The lowest energy per electron in the attractive Hubbard model on the square lattice of coupled ladders

Spin-½ electrons move on an infinite two-dimensional lattice with sites A and B in each cell. Each cell's bonds, with the far end's cell offset in brackets, are of three types:
  α (in ladders): A–B, with t = 1
  β (in ladders): A–A(0,1), B–B(0,1), with t = 1
  γ (between ladders): B–A(1,0), with t = 0.3
Each site has four bonds.

  H = −Σ_bonds t T_ij + Σ_sites U d_i,

with T_ij = Σ_σ (c†_iσ c_jσ + h.c.), n_i = n_i↑ + n_i↓ and d_i = n_i↑ n_i↓. Here U = −6. What is the least x = x_c for which H + xN ≥ 0 at every electron number N? Then −x_c is the infimum of the energy per electron.

Bounds are rounded outwards (lower ones down, upper ones up), and Lanczos's values of Δ up. Percentages come from the printed bounds.

A lower bound on x_c. A pair of energy Δ shows that x_c ≥ −Δ/2. At wave vector k the one-electron levels solve ε² + (4 cos k₂)ε + 0.91 − 0.6 cos k₁ + 2 cos 2k₂ = 0. Apply c†_A↑ c†_A↓ + c†_B↑ c†_B↓, summed over the cells R with phase exp(ik·R) at k = (0, 0), to the empty lattice. Lanczos's recursion from this state has the diagonal elements −6, 0, 0, 0, 0 and squared couplings 12.36, 4360/309, ≈9.4353, ≈10.399. Numbers marked ≈ are rounded from exact fractions, which the later steps use. Two vectors give Δ = −3 − √(9 + 12.36) ≤ −7.6216, and further ones −7.9870, −8.0572 and −8.0732.
A larger basis has every configuration, up to translation, that H reaches in a few steps from a pair within one site. With 122 of them, the lowest Δ is about −8.079 at k = (0, 0), −7.412 at (0, π/2), −6.665 at (0, π), −7.003 at (2π/3, 2π/3), −7.998 at (π, 0), −7.341 at (π, π/2) and −6.608 at (π, π). At k = (0, 0) the proved bounds are:
steps | configurations | x_c is at least
1 | 10 | 3.8108
2 | 26 | 3.9944
3 | 50 | 4.0302
4 | 82 | 4.0378
6 | 170 | 4.0399
9 | 362 | 4.0401
Going on to 626 configurations adds nothing at this precision.
One electron at k = (0, 0) has energy at most −3.3000, so x_c ≥ 3.3, which is no better.

An upper bound. Spread the terms of one cell of H + xN over equivalent places in a cluster operator h, or in several (I, II, …). The whole is then a positive sum of symmetric copies of these, so if the empty state is lowest in each, it is an exact ground state. The table has the least x for which this was proved, with each type of term's total shared equally and with the shares optimized. In equal sharing, each of several clusters counts once for every symmetric copy that it has per cell. All sites are equivalent. Sites are named by position, so B10 is site B of cell (1,0).
row | sites | bonds | equal weights | optimized | excess over 4.0401 | seconds
(a) | A00 B00; A00 A01; B00 A10 | 1α; 1β; 1γ | 5.773 | 5.125 | 27% | <0.1
(b) | A00 B00 A01; B00 B01 A10 | 1α 1β; 1β 1γ | 5.731 | 4.755 | 18% | 0.1
(c) | A00 B00 B01 A10 | 1α 1β 1γ | 6.082 | 4.613 | 14% | <0.1
(d) | A00 B00 A01 B01 A10 | 2α 2β 1γ | 5.033 | 4.499 | 11% | 0.1
(e) | B00 A01 B01 B02 A11 | 1α 2β 1γ | 5.757 | 4.425 | 9.5% | <0.1
(f) | A00 B00 A01 B01 A10 A11 | 2α 3β 2γ | 4.793 | 4.468 | 11% | 0.2
(g) | A00 B00 A01 B01 B02 A11 | 2α 3β 1γ | 5.063 | 4.357 | 7.8% | 0.4
(h) | A00 B00 A01 B01 A02 B02 A11 | 3α 4β 1γ | 4.808 | 4.295 | 6.3% | 0.7
(i) | B01 A10 B10 A11 B11 A12 B12 A21 | 3α 4β 2γ | 5.220 | 4.256 | 5.3% | 4

Row (a), with sites numbered from 1 as listed, has bonds α 12 in I, β 12 in II and γ 12 in III. At x = 5.13, take
  h on I = −T_12 − 3.637(d_1 + d_2)/2 + 3.109(n_1 + n_2)/2.
  h on II = −2 T_12 − 7.272(d_1 + d_2)/2 + 6.217(n_1 + n_2)/2.
  h on III = −0.3 T_12 − 1.091(d_1 + d_2)/2 + 0.934(n_1 + n_2)/2.
With 1, 2, … electrons the lowest levels are all positive: about 0.55, 0.003, 1.85, 2.58 on I; 1.11, 0.005, 3.69, 5.16 on II; 0.17, 0.002, 0.56, 0.78 on III. So x_c ≤ 5.13. The table's 5.125 has a separate certificate, not shown, with less rounded coefficients.

Row (b) has bonds α 12, β 13 in I and β 12, γ 13 in II. At x = 4.76, take
  h on I = −T_12 − 1.445 T_13 − 6.6 d_1 − 0.153 d_2 − 2.137 d_3 + 4.601 n_1 + 0.61 n_2 + 1.839 n_3.
  h on II = −0.555 T_12 − 0.3 T_13 − 2.308 d_1 − 0.97 d_2 + 0.168 d_3 + 1.611 n_1 + 0.782 n_2 + 0.077 n_3.
The levels are all positive: about 0.28, 0.004, 0.71, 1.11, 4.12, 5.21 on I; 0.003, 0.004, 0.15, 0.37, 1.43, 1.83 on II. So x_c ≤ 4.76. The table's 4.755 has a separate certificate.

Row (e) has bonds α 23, β 13 34, γ 35. At x = 4.43, take
  h = −T_23 − 2(T_13 + T_34)/2 − 0.3 T_35 − 2.587(d_1 + d_4)/2 − 1.293 d_2 − 8.253 d_3 + 0.133 d_5 + 2.182(n_1 + n_4)/2 + 1.091 n_2 + 5.553 n_3 + 0.034 n_5.
The levels are all positive: about 0.002, 0.004, 0.08, 0.25, 0.79, 0.95, 1.54, 1.71, 5.00, 5.72. So x_c ≤ 4.43. The table's 4.425 has a separate certificate.

Row (g) has bonds α 12 34, β 13 24 45, γ 46. At x = 4.36, take
  h = −0.218 T_12 − 0.782 T_34 − 0.222 T_13 − 0.986 T_24 − 0.792 T_45 − 0.3 T_46 − 0.424 d_1 − 1.994 d_2 − 1.675 d_3 − 6.937 d_4 − 0.928 d_5 − 0.042 d_6 + 0.397 n_1 + 1.512 n_2 + 1.245 n_3 + 4.643 n_4 + 0.805 n_5 + 0.118 n_6.
The levels are all positive: about 0.08, 0.002, 0.12, 0.19, 0.46, 0.55, 1.19, 1.28, 1.96, 2.08, 4.86, 5.44. So x_c ≤ 4.36. The table's 4.357 has a separate certificate.

Row (i) is best, and equal weights reach only 4.793. Result: 4.0401 ≤ x_c ≤ 4.256. So no larger complex can lie more than 0.2159 per electron below the best of the trial states. The upper bound comes from row (i), by a separate certificate that is not shown.